A ground-state bootstrap for the fully frustrated transverse-field Ising ladder

Each cell n ∈ ℤ has two spins ½, with Pauli matrices (Xₙ, Yₙ, Zₙ) and (X′ₙ, Y′ₙ, Z′ₙ), and

H = Σₙ [−XₙXₙ₊₁ + X′ₙX′ₙ₊₁ − 0.5 XₙX′ₙ − Zₙ − Z′ₙ].

Without a trial state, bound ⟨XₙX′ₙ⟩ and the energy per cell, e, in every translation-invariant ground state.

Bounds are rounded outwards (lower ones down, upper ones up). Widths and percentages come from the printed bounds.

A ground state is stationary and no local operator A can lower its energy, so ⟨[H, A]⟩ = 0 and ⟨A†[H, A]⟩ ≥ 0. For example,

[H, Xₙ] = 2i(−Yₙ),
[H, Zₙ] = 2i(0.5YₙX′ₙ + Xₙ₋₁Yₙ + YₙXₙ₊₁),
[H, X′ₙ] = 2i(−Y′ₙ),
[H, Z′ₙ] = 2i(0.5XₙY′ₙ − X′ₙ₋₁Y′ₙ − Y′ₙX′ₙ₊₁).

A semidefinite program over locally translation-invariant density matrices on five spins (ordered 1, 1′, 2, …) gives only ⟨XₙX′ₙ⟩ ≥ −1. Each line adds one equation, or the real part of one inequality, rescaled and with its strings translated to the origin. It was picked for its gain and brevity, from up to 12 violated ones tried at that step. Its value at the previous optimum and the program's new bound follow.
- A = Z′₁X₂ + iZ′₁Y₂: ⟨4Z₁ + 3X₁X′₁ + 4X₁X₂ − 8X′₁X′₂ − 2X₁X′₁Z₂ + 4X′₁Z₂X′₂ + 4X′₁X′₂Z₃⟩ ≥ 4 (was −3.00), and now ⟨XₙX′ₙ⟩ ≥ −0.835.
- A = 2X₁ + 2iY₁ − Z₁X′₁: ⟨18Z₁ + 2Z′₁ + 9X₁X′₁ + 4Y₁Y′₁ − 8X′₁X₂ + 20X₁X₂ − 8X₁X′₂ + 4Z₁X′₁X₂ + 4X₁Z₂X′₂⟩ ≥ 20 (was −48.30), and now ⟨XₙX′ₙ⟩ ≥ −0.727.
- A = Z′₁ − X₁X′₁ − iX₁Y′₁: ⟨4Z₁ + 5Z′₁ + 4X₁X′₁ − 2Y₁Y′₁ − 4Z₁Z′₁ + 4X′₁X₂ − 8X′₁X′₂ + 4X₁X′₂ − 2X′₁X₂Z′₂ − 2X₁Z′₁X′₂⟩ ≥ 6 (was −7.49), and now ⟨XₙX′ₙ⟩ ≥ −0.495.
- A = Y₁X′₁: ⟨Z₁ − 2X₁X′₁ + 2Y₁Y′₁ + 2Z₁X′₁X₂ + 2X₁Z₂X′₂⟩ = 0 (was 3.40), and now ⟨XₙX′ₙ⟩ ≥ −0.359.

Starting afresh from ⟨XₙX′ₙ⟩ ≤ 1:
- A = 2X′₁X₂ + iX′₁Y₂ + iY′₁X₂: ⟨8Z₁ + 8Z′₁ + X₁X′₁ − 8Z′₁Z₂ + 2X₁X₂ − 2X′₁X′₂⟩ ≥ 8 (was 1.00), and now ⟨XₙX′ₙ⟩ ≤ 0.835.
- A = 2X₁X′₁ + iX₁Y′₁ + iY₁X′₁: ⟨8Z₁ + 8Z′₁ + X₁X′₁ − Y₁Y′₁ − 8Z₁Z′₁ + 2X₁X₂ − 2X′₁X′₂⟩ ≥ 8 (was 1.40), and now ⟨XₙX′ₙ⟩ ≤ 0.752.
- A = 2X₁ + 2iY₁ + iZ₁Y′₁: ⟨4Z₁ − Y₁Y′₁ + 5X₁X₂ − X′₁X′₂ − X′₁X₂Z′₂ − X₁Z′₁X′₂⟩ ≥ 4 (was 1.09), and now ⟨XₙX′ₙ⟩ ≤ 0.696.
- A = X₁Y′₁: ⟨Z′₁ − 2X₁X′₁ + 2Y₁Y′₁ − 2X′₁X₂Z′₂ − 2X₁Z′₁X′₂⟩ = 0 (was −2.52), and now ⟨XₙX′ₙ⟩ ≤ 0.612.

Starting afresh from e ≤ 2.767:
- A = X₁X′₁ + iY₁X′₁ − Y₁Y′₁: ⟨10Z₁ + 10Z′₁ + X₁X′₁ − 8Z₁Z′₁ + 8X₁X₂ − 4X′₁X′₂ − 4X₁Z′₁X₂ − 4X₁X₂Z′₂⟩ ≥ 8 (was −29.51), and now e ≤ 0.581.
- A = Y₁ − Y′₁ + Y₁Z′₁: ⟨5Z₁ + 2Z′₁ + 4X₁X′₁ + 2Y₁Y′₁ + 6Z₁Z′₁ + 8X₁X₂ − 8X′₁X′₂ + 4X₁Z′₁X₂ − 2Z₁X′₁X₂ + 4X₁X₂Z′₂ − 2X₁Z₂X′₂⟩ ≥ 0 (was −15.65), and now e ≤ −0.052.
- A = 2X′₁ + 2iY′₁ + X′₁Z₂: ⟨8Z₁ − 18Z′₁ − 5X₁X′₁ − 8Z′₁Z₂ − 4X₁X₂ + 16X′₁X′₂⟩ ≤ −16 (was 22.82), and now e ≤ −0.415.

The state may be averaged over complex conjugation and over the Pauli strings that commute with H, which settles many equations. With the remaining ones that fit the window (for single strings A within it), and the inequalities of all A on k adjacent spins, the bounds are as follows. Widths are those of e, relative to the estimate |e| ≈ 2.5745 from the trial state below.

spins | k | equations | ⟨XₙX′ₙ⟩ | e | width / |e| | time
4 | 1 | 2 | −0.099 to 0.364 | −2.851 to −2.001 | 33% | 0.1 s
5 | 2 | 16 | 0.005 to 0.275 | −2.7575 to −2.070 | 27% | 0.4 s
6 | 3 | 80 | 0.080 to 0.216 | −2.680 to −2.267 | 16% | 9 s

A matrix-product state of bond dimension 32 has ⟨XₙX′ₙ⟩ = 0.1154 and proves e ≤ −2.5745. On five spins:

conditions | ⟨XₙX′ₙ⟩
equations only | −1 to 1
equations, k = 1 | −0.071 to 0.336
equations, k = 2 | 0.005 to 0.275
e ≤ −2.5745 only | −0.172 to 0.372
equations, k = 2, e ≤ −2.5745 | 0.030 to 0.179

The interval from commutators, of width 0.270, is 2.0 times narrower than the one from the trial energy, of width 0.544. On five spins positivity alone gives e ≥ −2.7665, and commutators raise that to −2.7575, closing about 5% of its gap to −2.5745. Without a trial state, the best bounds are 0.080 ≤ ⟨XₙX′ₙ⟩ ≤ 0.216 and −2.680 ≤ e ≤ −2.267. They come from the first table's row for six spins. The programs' certificates are not printed.